Free energy of the Ising antiferromagnet on the simple cubic lattice

The infinite simple cubic lattice has a site at each integer (x,y,z). Bonds join sites that differ by (1,0,0), (0,1,0) or (0,0,1). Each site has a spin + or −, and δᵢⱼ is 1 for equal spins and 0 otherwise. The Boltzmann weight has a factor (5/6)^δᵢⱼ for each bond. Up to a shift of the energy's zero, that is H = −ΣJσᵢσⱼ with βJ = −0.091. Z sums these weights on a box of N sites with free boundaries. Bound p = lim (ln Z)/N, which is −βf per site.

Bounds are rounded outwards (lower ones down, upper ones up). Gaps and percentages come from the printed numbers.

The best product state found is uniform. By Gibbs–Bogoliubov, p is at least any state's entropy plus its mean log weight, here ln 2 + (3/2) ln(5/6), so p ≥ 0.4196.

Order the sites by z, then y, then x, and write the weight as a product of one factor W per site, which depends on that site and on a few earlier ones, its shield. Summing over the last site turns its W into a number R(shield), and so on backwards, so each site multiplies Z by between min R and max R. Moving a positive factor from some sites in one W to their translates in another leaves p unchanged, and can make R more even. Site 0 is the origin, and its shield is the first k of 1, 2, … = (−1,0,0), (0,−1,0), (0,0,−1), (1,−1,0), (0,1,−1), (1,0,−1), (1,1,−1), (2,−1,0), (0,2,−1), (−1,1,−1), (2,0,−1), (1,2,−1), (2,1,−1), (−2,0,0). Shield states are listed up to reversing all spins.

With nothing moved, only the sites that interact with site 0 matter.
W = (5/6)^(δ₀₁ + δ₀₂ + δ₀₃), so R(+++) = 125/216 + 1 = 341/216, R(++−) = R(+−+) = R(+−−) = 25/36 + 5/6 = 55/36.
Hence 55/36 ≤ e^p ≤ 341/216, and 0.423 ≤ p ≤ 0.457.

At k = 5, move factors from 1,2 to 0,4 and 2,3 to 0,5.
W = (5/6)^(δ₀₁ + δ₀₂ + δ₀₃) · (54/53)^(δ₀₄ + δ₀₅ − δ₁₂ − δ₂₃), so R(+++++) = 1.542, R(++++−) = R(+++−+) = 1.549, R(+++−−) = 1.557, R(++−++) = R(+−−−−) = 0.7075 + 0.8179 ≈ 1.525, R(++−−−) = R(+−−++) = 1.531, R(+−+++) = 1.554, R(+−++−) = R(+−+−+) = 1.557, R(+−+−−) = 0.6944 + 0.8651 ≈ 1.560, and otherwise R = 1.528.
Hence, rounding outwards, 1.525 ≤ e^p ≤ 1.560, and 0.421 ≤ p ≤ 0.445.

At k = 6, move factors from 1,2 to 0,4; 1,3 to 0,6 and 2,3 to 0,5.
W = (5/6)^(δ₀₁ + δ₀₂ + δ₀₃) · (59/58)^(δ₀₄ − δ₁₂) · (64/63)^(δ₀₆ − δ₁₃) · (61/60)^(δ₀₅ − δ₂₃). The 32 sums run from R(++++++) = 0.579 + 0.952 = 1.531 to R(+++−−−) = 0.551 + 1 = 1.551.
Hence, rounding outwards, 1.530 ≤ e^p ≤ 1.551, and 0.425 ≤ p ≤ 0.439.

Next, arbitrary moved factors are optimized for each side separately, the lower one by a local search. The upper bound is then the Markov entropy decomposition, which replaces the entropy per site by that of a site given its shield. Gaps are relative to Δ = p − 0.4197, the gain over uniformly random states, which is 0.0127 at the midpoint of the best bounds.
k | shield states | p ≥ | p ≤ | gap/Δ | time
3 | 4 | 0.423 | 0.457 | 268% | 0.08 s
4 | 8 | 0.423 | 0.444 | 165% | 0.08 s
5 | 16 | 0.423 | 0.443 | 157% | 0.1 s
6 | 32 | 0.4302 | 0.4350 | 38% | 0.1 s
8 | 128 | 0.4302 | 0.4349 | 37% | 0.2 s
10 | 512 | 0.4313 | 0.4335 | 17% | 0.5 s
12 | 2,048 | 0.43197 | 0.43285 | 6.9% | 1 s
14 | 8,192 | 0.43205 | 0.43284 | 6.2% | 9 s

Adding (1,0,−1) at k = 6 divides the gap by 4.2, while adding (0,1,−1) at k = 5 removes 4.8% of it. The Bethe approximation, 0.43211, is not excluded by the bounds. At k = 10, the upper bound is 0.457 with nothing moved, no better with one-site factors, 0.4336 with pairs, no better with triples and 0.4335 with four-site factors, as with all factors.

The local distribution that attains the k = 14 upper bound has, uncertified, ⟨δᵢⱼ⟩ = 0.449, against 0.500 in the product state. With the weight (5/6)^(δᵢⱼ) changed to w^(δᵢⱼ), w = 50/63 gives p ≤ 0.36840 and w = 7/8 gives p ≤ 0.49974. As p is convex in ln w, with slope 3⟨δᵢⱼ⟩, chords to p ≥ 0.43205 prove 0.434 ≤ ⟨δᵢⱼ⟩ ≤ 0.463, averaged over bonds. For the entropy s = p − 3⟨δᵢⱼ⟩ ln(5/6) that means 0.669 ≤ s ≤ 0.687, out of ln 2 = 0.693.